Infinite repulsion and resonating singlets on a bow tie

N electrons, at most one to a site, have the one-particle Hamiltonian T for each spin. Enclose the lowest eigenvalue E₀ for
  (a) T = (−c₁†c₂ + c₁†c₃ + c₂†c₃ − c₂†c₄ − c₂†c₅ − c₄†c₅ + h.c.) − 2c₂†c₂ + c₃†c₃ + c₄†c₄ − c₅†c₅; N = 4
  (b) T = (−c₁†c₂ + c₁†c₃ + c₂†c₃ − c₂†c₄ − c₂†c₅ − c₄†c₅ + h.c.) − c₂†c₂ + c₄†c₄; N = 4
  (c) T = (−c₁†c₂ − c₁†c₃ − c₂†c₃ − 2c₂†c₄ − c₂†c₅ − 2c₄†c₅ + h.c.) − 2c₂†c₂ − 6c₄†c₄; N = 4
  (d) T = (−c₁†c₂ + c₁†c₃ + c₂†c₃ − 4c₂†c₄ − 2c₂†c₅ − 2c₄†c₅ + h.c.) − 8c₂†c₂ − 6c₄†c₄; N = 4

(a) Let P remove double occupancy, so that the Hamiltonian is H = PTP, summed over spins. For b = Σ vᵢcᵢ, the positive operator bPb†, summed over spins, acts as 2Σ vᵢ²(1 − nᵢ) minus the cross terms of b†b (Brandt and Giesekus). With b = c₁ + c₂ − c₃, c₂ + c₄ + c₅, the vᵢ² add to (1, 2, 1, 1, 1), and
  H = Σ bPb† − 12 + 2n₁ + 2n₂ + 3n₃ + 3n₄ + n₅.
Filling the four sites with the smallest coefficients gives E₀ ≥ −12 + 8 = −4.

Apply every b† of both spins to the vacuum, and then P. Each Pb† annihilates the result, since Pb†P = Pb† and b†² = 0. Up to a common factor, each b†↑b†↓ places one singlet (i,j) = (c†ᵢ↑c†ⱼ↓ + c†ⱼ↑c†ᵢ↓)/√2 with amplitude vᵢvⱼ. Two coverings of the same sites form loops together, and overlap by (−½)^(N/2 − loops). Each row collects the coverings with the same empty sites:
empty sites | state | squared norm
1 | −(2,3)(4,5) | 1
2 | −(1,3)(4,5) | 1
3 | (1,2)(4,5) | 1
4 | −(1,3)(2,5) | 1
5 | −(1,3)(2,4) | 1
The squares vanish on this state. Its energy is the rest of H with every nᵢ = 1, less the empty sites' coefficients averaged by these norms: ⟨H⟩ = −1 − (2·2 + 2·3 + 1)/5 = −16/5 = −3.2.

Hence −4 ≤ E₀ ≤ −3.2, a gap of 67% of the trial energy's depth below the best single configuration (at −2). Numerically (uncertified) E₀ ≈ −3.3778, so the lower bound has 78% of the slack.

(b) With b = c₁ + c₂ − c₃, c₂ + c₄ + c₅, the vᵢ² add to (1, 2, 1, 1, 1), and
  H = Σ bPb† − 12 + 2n₁ + 3n₂ + 2n₃ + 3n₄ + 2n₅.
Filling the four sites with the smallest coefficients gives E₀ ≥ −12 + 9 = −3.

The projected product has the parts
empty sites | state | squared norm
1 | −(2,3)(4,5) | 1
2 | −(1,3)(4,5) | 1
3 | (1,2)(4,5) | 1
4 | −(1,3)(2,5) | 1
5 | −(1,3)(2,4) | 1
So ⟨H⟩ = 0 − (3·2 + 2·3)/5 = −12/5 = −2.4.

Hence −3 ≤ E₀ ≤ −2.4, a gap of 43% of the trial energy's depth below the best single configuration (at −1). Numerically E₀ ≈ −2.5035, so the lower bound has 83% of the slack.

(c) With b = c₁ + c₂ + c₃, c₂ + 2c₄ + c₅, the vᵢ² add to (1, 2, 1, 4, 1), and
  H = Σ bPb† − 18 + 2n₁ + 2n₂ + 2n₃ + 2n₄ + 2n₅.
Filling the four sites with the smallest coefficients gives E₀ ≥ −18 + 8 = −10.

The projected product has the parts
empty sites | state | squared norm
1 | 2(2,3)(4,5) | 4
2 | 2(1,3)(4,5) | 4
3 | 2(1,2)(4,5) | 4
4 | (1,3)(2,5) | 1
5 | 2(1,3)(2,4) | 4
This state is not zero, the squares vanish on it, and it leaves only the costliest sites empty. The bounds meet, so E₀ = −10.

(d) With b = c₁ + c₂ − c₃, 2c₂ + 2c₄ + c₅, the vᵢ² add to (1, 5, 1, 4, 1), and
  H = Σ bPb† − 24 + 2n₁ + 2n₂ + 2n₃ + 2n₄ + 2n₅.
Filling the four sites with the smallest coefficients gives E₀ ≥ −24 + 8 = −16.

The projected product has the parts
empty sites | state | squared norm
1 | −2(2,3)(4,5) | 4
2 | −2(1,3)(4,5) | 4
3 | 2(1,2)(4,5) | 4
4 | −2(1,3)(2,5) | 4
5 | −4(1,3)(2,4) | 16
This state is not zero, the squares vanish on it, and it leaves only the costliest sites empty. The bounds meet, so E₀ = −16.